A moment bootstrap for the extended Hubbard model on the Lieb lattice at n = 1

Spin-½ electrons move on an infinite two-dimensional lattice with sites A, B and C in each cell. Each cell's bonds, with the far end's cell offset in brackets, are A–B, A–C, B–A(1,0), C–A(0,1). Coordination numbers are 4 for A, and 2 for B and C.

  H = Σ_bonds [−t T_ij + V q_i q_j] + Σ_sites (U/2) q_i²,

with T_ij = Σ_σ (c†_iσ c_jσ + h.c.) and q_i = n_i − 1. Here t = 1, V = 2 and U = 8. There is n = 1 electron per site, and e is the ground-state energy per site. Which families of operators raise the lower bound on e most?

Bounds on e are rounded outwards (lower ones down, upper ones up). Gaps and percentages come from the rounded bounds.

For any operators O_a, the matrix ⟨O_a† O_b⟩ is positive semidefinite. The expectation values (moments) of a ground state averaged over the symmetries of H, particle–hole included, obey this. So the least energy of all symmetric moments that do, and that have the given density, is a lower bound, which a sum of squares certifies. Sites are named by position, so B10 is site B of cell (1,0). The equations of motion
  [c↑(A11), H] = −[c↑(B01) + c↑(C10) + c↑(B11) + c↑(C11)] + 8(n↓(A11) − ½) c↑(A11) + 2 [q(B01) + q(C10) + q(B11) + q(C11)] c↑(A11),
  [c↑(B00), H] = −[c↑(A00) + c↑(A10)] + 8(n↓(B00) − ½) c↑(B00) + 2 [q(A00) + q(A10)] c↑(B00)
suggest which O to try.

Positive density matrices on single bonds, kept throughout, give e ≥ −2.0821. At that optimum the amplitudes g = ⟨c†_i↑ c_j↑⟩ around site A have Σg² = 4 × 0.485² ≈ 0.941, above Pauli's limit ⟨n↑⟩(1 − ⟨n↑⟩) = 0.500 × 0.500 ≈ 0.250. Operators are taken from windows: those of radius 0 to 4, counted in bonds, around the site B00 hold 1, 3, 9, 15 and 31 sites. Taking as O every c_i and c†_i in the largest window gives −1.2010. That optimum has Σg² = 4 × 0.241² ≈ 0.232. The site is empty, spin up, spin down or doubly occupied with probabilities 0.031, 0.469, 0.469 and 0.031, for which Cauchy–Schwarz allows 0.469(√0.031 + √0.031)² ≈ 0.058, so no state has these moments. Adding b_iσ = (2n_i,−σ − 1)c_iσ gives −0.7907. With windows of radius 0, 1, 2, 3 and 4 this bound is −2.0821, −1.3334, −0.8145, −0.7958 and −0.7907.

Upper bounds come from trial states. Uncorrelated sites, filled at random so as to minimize just the on-site terms, have energy 0. A Hartree–Fock state (local spins up to 0.45, a net spin of 0.17 per site) gives e ≤ −0.4144. Separate strips holding 15/16 of the bonds, in matrix-product states of bond dimension 120, give e ≤ −0.4224. A gap is the distance from a lower bound to −0.4224, relative to the energy 0.4224 gained over the uncorrelated sites.

Each round now tries every remaining family and keeps the best. One-site operators fill the window of radius 4, and the others that of radius 3, which has 14 bonds. Here a pair i, j is a bond; a triple i, j, k is any three connected sites; l is two bonds from i; S is the spin. Adjoints and all spin components are included. The 4-site ρ is the density matrix of the sites B01 C10 A11 B11. A ground state also has ⟨[H, O]⟩ = 0, which is tried for number-conserving O of low degree whose equation needs no new moments. Trials above a size limit were skipped. Each entry is the rise of the rounded lower bound, in percent of the distance 0.3683 from −0.7907 to the upper bound, and 0 stands for anything under 0.05.
family | new moments at first | round 1 | round 2 | round 3 | round 4 | round 5 | round 6
{n_i, n_i², S_i, c†_i c_j} | 209 | 27.3 | 0.8 | 4.8 | 0.1 | 0 | not tried
{c_i c_i, c_i c_j} | 71 | 0 | 0 | 0 | 0 | 0 | 0
q_i c_j | 104 | 40.0 | kept | kept | kept | kept | kept
S_i c_j | 128 | 32.3 | 19.6 | kept | kept | kept | kept
c†_i c_j c_j | 104 | 0.3 | 10.4 | 4.7 | 2.7 | 2.0 | kept
S_i S_j | 54 | 0 | 0 | 0 | 0 | 0 | 0
q_i q_j | 22 | 0 | 0 | 0 | 0 | 0 | 0
{c†_i b_j, b†_i b_j} | 309 | 0 | 0 | 0 | 0 | 0 | not tried
S_i b_j | 128 | 25.7 | 13.4 | 5.6 | 4.8 | not tried | not tried
c†_i c_j c_k | 863 | 0.2 | 16.0 | not tried | not tried | not tried | not tried
q_i c_l | 171 | 0.4 | 6.7 | 6.5 | kept | kept | kept
S_i c_l | 223 | 1.7 | 8.3 | 4.7 | 5.4 | kept | kept
4-site ρ | 244 | 17.1 | 1.1 | 4.4 | 3.4 | 0 | not tried
⟨[H, O]⟩ = 0 | 0 | no equations | 0 | 0 | 0.1 | 0.2 | 0.2
Once q_i c_j is in, the gain from c†_i c_j c_k grows from 0.2% to 16.0%. Once q_i c_j is in, the gain from c†_i c_j c_j grows from 0.3% to 10.4%. Most of what {n_i, n_i², S_i, c†_i c_j} offered in round 1 is also supplied by q_i c_j. Most of what 4-site ρ offered in round 1 is also supplied by q_i c_j.

In the ladder each row adds to those above it. The last columns are some uncertified means at one optimum. Sums and limits use their unrounded values.
added | moments | largest matrix | seconds for this solve alone | lower bound | gap | q_i² on A | q_i² on B and C | T_ij | q_i q_j | S_i·S_j | Σg² | its Cauchy–Schwarz limit
bonds only | 8 | 4 | <0.1 | −2.0821 | 393% | 0.379 | 0.379 | 1.940 | −0.379 | −0.466 | 0.941 | 0.235
c_i | 17 | 31 | <0.1 | −1.2010 | 184% | 0.062 | 0.062 | 0.962 | −0.062 | −0.704 | 0.232 | 0.058
b_i | 54 | 62 | <0.1 | −0.7907 | 87% | 0.259 | 0.249 | 0.852 | −0.249 | −0.320 | 0.181 | 0.192
q_i c_j | 158 | 90 | 0.1 | −0.6434 | 52% | 0.223 | 0.107 | 0.756 | −0.081 | −0.418 | 0.143 | 0.173
S_i c_j | 334 | 118 | 0.4 | −0.5711 | 35% | 0.222 | 0.122 | 0.721 | −0.087 | −0.275 | 0.130 | 0.173
q_i c_l | 639 | 160 | 1 | −0.5472 | 30% | 0.204 | 0.114 | 0.704 | −0.069 | −0.282 | 0.124 | 0.163
S_i c_l | 1142 | 202 | 3 | −0.5274 | 25% | 0.205 | 0.110 | 0.685 | −0.068 | −0.260 | 0.117 | 0.163
c†_i c_j c_j | 1474 | 230 | 6 | −0.5201 | 23% | 0.200 | 0.108 | 0.682 | −0.062 | −0.265 | 0.116 | 0.160
⟨[H, O]⟩ = 0 | 1474 | 230 | 6 | −0.5193 | 23% | 0.197 | 0.104 | 0.674 | −0.060 | −0.269 | 0.114 | 0.158
A spin with four neighbours has Σ_j S_i·S_j ≥ −1.5. In the row 'q_i c_j', site A holds a spin with probability 0.777, which allows −1.166, yet the sum is −1.671. The later rows respect this to 0.01 at that site.

From the bound −0.5193 after round 6, leaving out q_i c_j costs 0.1172; c_i costs 0.1136; b_i costs 0.0942; S_i c_j costs 0.0465; q_i c_l costs 0.0165; S_i c_l costs 0.0157; c†_i c_j c_j costs 0.0072; ⟨[H, O]⟩ = 0 costs 0.0008.

The gap 0.0969 of the best bound splits among the terms of H by the difference of their uncertified means:
term | coefficient per site | mean in the bound | in the best trial state | part of the gap
q_i² on A | 4/3 | 0.19703 | 0.15225 | −0.0597
q_i² on B and C | 8/3 | 0.10410 | 0.08172 | −0.0597
T_ij | −4/3 | 0.67416 | 0.55779 | 0.1552
q_i q_j | 8/3 | −0.06023 | −0.03737 | 0.0610
These approximate parts add up to 0.0968.

Result: −0.5193 ≤ e ≤ −0.4224, a gap of 23%. The best mean-field energy found, −0.4144, is too high by 0.0080 to 0.1049.